Concavity in a coupling for the quantum dimer model on an open ladder of four rungs

The bonds ⟨ij⟩ are 1–2, 1–3, 2–4, 3–4, 3–5, 4–6, 5–6, 5–7, 6–8, 7–8. The states are the coverings of all sites by disjoint bonds. Each way of re-pairing two dimers has amplitude −t, and adds v to the energy of the covering that allows it. Bound the lowest eigenvalue E(v) over the whole range given, and at its midpoint the ground-state mean O of dH/dv, which is the number of possible re-pairings.
  (a) t = 3; −7 ≤ v ≤ −1
  (b) t = 1; −4 ≤ v ≤ 0
  (c) t = 1; −3 ≤ v ≤ 1
  (d) t = 1; −2 ≤ v ≤ 2

Bounds are rounded outwards (lower ones down, upper ones up). Percentages come from the rounded numbers as printed.

(a) No off-diagonal element is positive, so by Perron–Frobenius some ground state is nonnegative and has every symmetry. Up to the site permutations (1 2)(3 4)(5 6)(7 8) and (1 7)(2 8)(3 5)(4 6), the amplitudes (with their weights) are ψ₁ on [1–2 3–4 5–6 7–8] (1), ψ₂ on [1–2 3–4 5–7 6–8] (2), ψ₃ on [1–2 3–5 4–6 7–8] (1), ψ₄ on [1–3 2–4 5–7 6–8] (1). The weight w counts the configurations that share an amplitude. H is symmetric for the squared norm Σ wψ², and ⟨H⟩ = Σ wψ(Hψ)/Σ wψ². On the amplitudes, H acts as
  (Hψ)₁ = 3vψ₁ − 6ψ₂ − 3ψ₃
  (Hψ)₂ = −3ψ₁ + 2vψ₂ − 3ψ₄
  (Hψ)₃ = −3ψ₁ + vψ₃
  (Hψ)₄ = −6ψ₂ + 2vψ₄

For any positive ψ, the lowest level is a weighted average of the entry-by-entry ratios Hψ/ψ, as the overlap of ψ with that nonnegative ground state shows. So the least ratio is a lower bound (Barta). Barta's bound at the two ends:
  at v = −7, ψ = (50, 19, 9, 12) gives Hψ = (−1191, −452, −213, −282) and E ≥ −23.82
  at v = −1, ψ = (40, 30, 16, 27) gives Hψ = (−348, −261, −136, −234) and E ≥ −87/10 = −8.7
A minimum of linear functions is concave, so in between E lies above the chord through these bounds: E ≥ −6.18 + 2.52v.

The trial state (15, 8, 4, 6) gives
  E ≤ [−900 − 1008 − 180 − 288 + (675 + 256 + 16 + 72)v]/(225 + 128 + 16 + 36) = (−2376 + 1019v)/405,
so −16.260 ≤ E(−4) ≤ −15.93. The midpoint's ground state is a trial state at both ends, so E(midpoint ± s) ≤ E(midpoint) ± sO. Thus (−8.7 + 15.93)/3 ≤ O ≤ (−15.93 + 23.82)/3, or 2.410 ≤ O ≤ 2.630. Numerically (uncertified) E(−4) ≈ −15.933 and O ≈ 2.525, so the range is 8.7% of |O|.

(b) Now
  (Hψ)₁ = 3vψ₁ − 2ψ₂ − ψ₃
  (Hψ)₂ = −ψ₁ + 2vψ₂ − ψ₄
  (Hψ)₃ = −ψ₁ + vψ₃
  (Hψ)₄ = −2ψ₂ + 2vψ₄

Barta's bound at the two ends:
  at v = −4, ψ = (41, 10, 5, 5) gives Hψ = (−517, −126, −61, −60) and E ≥ −517/41 ≥ −12.61
  at v = 0, ψ = (36, 30, 17, 28) gives Hψ = (−77, −64, −36, −60) and E ≥ −15/7 ≥ −2.15
The chord gives E ≥ −2.15 + 2.615v.

The trial state (14, 6, 3, 4) gives
  E ≤ [−210 − 216 − 42 − 48 + (588 + 144 + 9 + 32)v]/(196 + 72 + 9 + 16) = (−516 + 773v)/293,
so −7.380 ≤ E(−2) ≤ −7.03. The ends then give (−2.15 + 7.03)/2 ≤ O ≤ (−7.03 + 12.61)/2, or 2.440 ≤ O ≤ 2.790. Numerically E(−2) ≈ −7.039 and O ≈ 2.654, so the range is 13% of |O|.

(c) Now
  (Hψ)₁ = 3vψ₁ − 2ψ₂ − ψ₃
  (Hψ)₂ = −ψ₁ + 2vψ₂ − ψ₄
  (Hψ)₃ = −ψ₁ + vψ₃
  (Hψ)₄ = −2ψ₂ + 2vψ₄

Barta's bound at the two ends:
  at v = −3, ψ = (54, 17, 8, 9) gives Hψ = (−528, −165, −78, −88) and E ≥ −88/9 ≥ −9.78
  at v = 1, ψ = (1, 1, 1, 1) gives Hψ = (0, 0, 0, 0) and E ≥ 0
The chord gives E ≥ −2.445 + 2.445v.

The trial state (10, 6, 3, 5) gives
  E ≤ [−150 − 180 − 30 − 60 + (300 + 144 + 9 + 50)v]/(100 + 72 + 9 + 25) = (−420 + 503v)/206,
so −4.890 ≤ E(−1) ≤ −4.48. The ends then give (4.48)/2 ≤ O ≤ (−4.48 + 9.78)/2, or 2.240 ≤ O ≤ 2.650. Numerically E(−1) ≈ −4.481 and O ≈ 2.453, so the range is 17% of |O|.

(d) Now
  (Hψ)₁ = 3vψ₁ − 2ψ₂ − ψ₃
  (Hψ)₂ = −ψ₁ + 2vψ₂ − ψ₄
  (Hψ)₃ = −ψ₁ + vψ₃
  (Hψ)₄ = −2ψ₂ + 2vψ₄

Barta's bound at the two ends:
  at v = −2, ψ = (50, 21, 10, 14) gives Hψ = (−352, −148, −70, −98) and E ≥ −148/21 ≥ −7.05
  at v = 2, ψ = (13, 9, 38, 8) gives Hψ = (22, 15, 63, 14) and E ≥ 63/38 ≥ 1.65
The chord gives E ≥ −2.7 + 2.175v.

The trial state (13, 11, 6, 10) gives
  E ≤ [−364 − 506 − 78 − 220 + (507 + 484 + 36 + 200)v]/(169 + 242 + 36 + 100) = (−1168 + 1227v)/547,
so −2.700 ≤ E(0) ≤ −2.13. The ends then give (1.65 + 2.13)/2 ≤ O ≤ (−2.13 + 7.05)/2, or 1.890 ≤ O ≤ 2.460. Numerically E(0) ≈ −2.136 and O ≈ 2.243, so the range is 25% of |O|.